Model of an ion on sidebands of two modes: which of two sectors lies lower

A doublet (σz = ±1, σ₊ = σ₋† = |↑⟩⟨↓|) couples to untruncated oscillators a and b. In units of a's quantum,
H = a†a + b†b + σz + 0.1(a²σ₊ + a†²σ₋) + 0.4(b†σ₊ + bσ₋).
E₁ is the lowest energy among the states that H connects to |0,0,↑⟩ (no quanta in a, none in b), and E₂ the same for |1,0,↓⟩. Enclose E₂ − E₁.

Bounds are rounded outwards (lower ones down, upper ones up), and pivots are rounded down. Gaps come from the printed numbers.

First sector. bσ₋ annihilates |0,0,↑⟩, and a†²σ₋ and b†σ₊ alternately generate |0,0,↑⟩, |2,0,↓⟩, |2,1,↑⟩, |4,1,↓⟩, |4,2,↑⟩, …. In this chain d(n) = ⟨n|H|n⟩ and β(n) = ⟨n−1|H|n⟩², counting sites from 0.
|2j,j,↑⟩: d(2j) = 2j + j + 1 = 3j + 1, β(2j) = 0.16j.
|2j+2,j,↓⟩: d(2j+1) = (2j+2) + j − 1 = 3j + 1, β(2j+1) = 0.01(2j+2)(2j+1).
Thus d = 1, 1, 4, 4, 7, 7, 10, 10, … and β = 0, 0.02, 0.16, 0.12, 0.32, 0.3, 0.48, 0.56, ….

Second sector. a²σ₊ annihilates |1,0,↓⟩, and b†σ₊ and a†²σ₋ alternately generate |1,0,↓⟩, |1,1,↑⟩, |3,1,↓⟩, |3,2,↑⟩, |5,2,↓⟩, ….
|2j+1,j,↓⟩: d(2j) = (2j+1) + j − 1 = 3j, β(2j) = 0.01(2j+1)(2j).
|2j+1,j+1,↑⟩: d(2j+1) = (2j+1) + (j+1) + 1 = 3j + 3, β(2j+1) = 0.16(j+1).
Thus d = 0, 3, 3, 6, 6, 9, 9, 12, … and β = 0, 0.16, 0.06, 0.32, 0.2, 0.48, 0.42, 0.64, ….

In the second sector, ψ = (20, −3) has Σψ² = 409 and Σdψ² = 27 = 27, and the links subtract 2(60√0.16) ≥ 48, so ⟨H⟩ ≤ (27 − 48)/409 ≤ −0.051. For any weight q > 0, a link can lower the energy by at most qψ(n)² + (β/q)ψ(n−1)², by a completed square. So H ≥ diag R, with R(n) = d(n) − q(n) − β(n+1)/q(n+1) and q(0) = 0. In the first sector, q(2j) = 2.5j and q(2j+1) = 0.625(2j+2) give
R(2j) = 3j + 1 − 2.5j − 0.016(2j+1) = 0.468j + 0.984,
R(2j+1) = 3j + 1 − 0.625(2j+2) − 0.064 = 1.75j − 0.314.
Beyond site 3, R(n) ≥ R(4) = 1.92 ≥ x = 0.829, so there the pivots of H − x, eliminated inwards by p(n) = d(n) − x − β(n+1)/p(n+1), are at least q(n). From q(4) = 5, rounding down:
p(3): 3.171 − 0.32/5 → 3.107
p(2): 3.171 − 0.12/3.107 → 3.132
p(1): 0.171 − 0.16/3.132 → 0.119
p(0): 0.171 − 0.02/0.119 → 0.002
All are positive, so E₁ ≥ 0.829 > −0.051 ≥ E₂.

Conversely, for E₁, ψ = (42, −50, 6, −1) has Σψ² = 4301 and Σdψ² = 1764 + 2500 + 144 + 4 = 4412, and the links subtract 2(2100√0.02 + 300√0.16 + 6√0.12) ≥ 838.1, so ⟨H⟩ ≤ (4412 − 838.1)/4301 ≤ 0.831. For E₂, q(2j) = 0.8(2j+1) and q(2j+1) = 2.5(j+1) give, for n ≥ 1,
R(2j) = 3j − 0.8(2j+1) − 0.064 = 1.4j − 0.864,
R(2j+1) = 3j + 3 − 2.5(j+1) − 0.0125(2j+2) = 0.475j + 0.475.
Beyond site 3, R(n) ≥ R(5) = 1.425 ≥ x = −0.054, and from q(4) = 4:
p(3): 6.054 − 0.2/4 → 6.004
p(2): 3.054 − 0.32/6.004 → 3
p(1): 3.054 − 0.06/3 → 3.034
p(0): 0.054 − 0.16/3.034 → 0.001
Hence 0.88 ≤ E₁ − E₂ ≤ 0.831 + 0.054 = 0.885.

With more digits, and the two gaps' sum relative to the splitting of about 0.883:
last site kept | E₁ | E₂ | both gaps/splitting | decided | time
1 | [0.823, 0.859] | [−0.05285, −0.05241] | 0.041 | yes | 6 ms
2 | [0.83064, 0.83110] | [−0.0527586, −0.0527513] | 5.3e-4 | yes | 8 ms
3 | [0.8307344, 0.8307419] | [−0.052757335, −0.052757284] | 8.6e-6 | yes | 7 ms
So −0.8834993 ≤ E₂ − E₁ ≤ −0.8834916 from the last row, against −1 without the coupling. The last row's upper states have ⟨a†a⟩ ≈ 1.19, ⟨b†b⟩ ≈ 0.00963 and ⟨σz⟩ ≈ −0.167, against ⟨a†a⟩ ≈ 1.00, ⟨b†b⟩ ≈ 0.0172 and ⟨σz⟩ ≈ −0.966 (uncertified).

With the couplings scaled by λ:
λ | E₂ − E₁
0.25 | [−0.967, −0.966]
0.5 | [−0.936, −0.935]
0.75 | [−0.909, −0.908]
1 | [−0.884, −0.883]
1.25 | [−0.862, −0.861]
1.5 | [−0.842, −0.841]
2 | [−0.807, −0.806]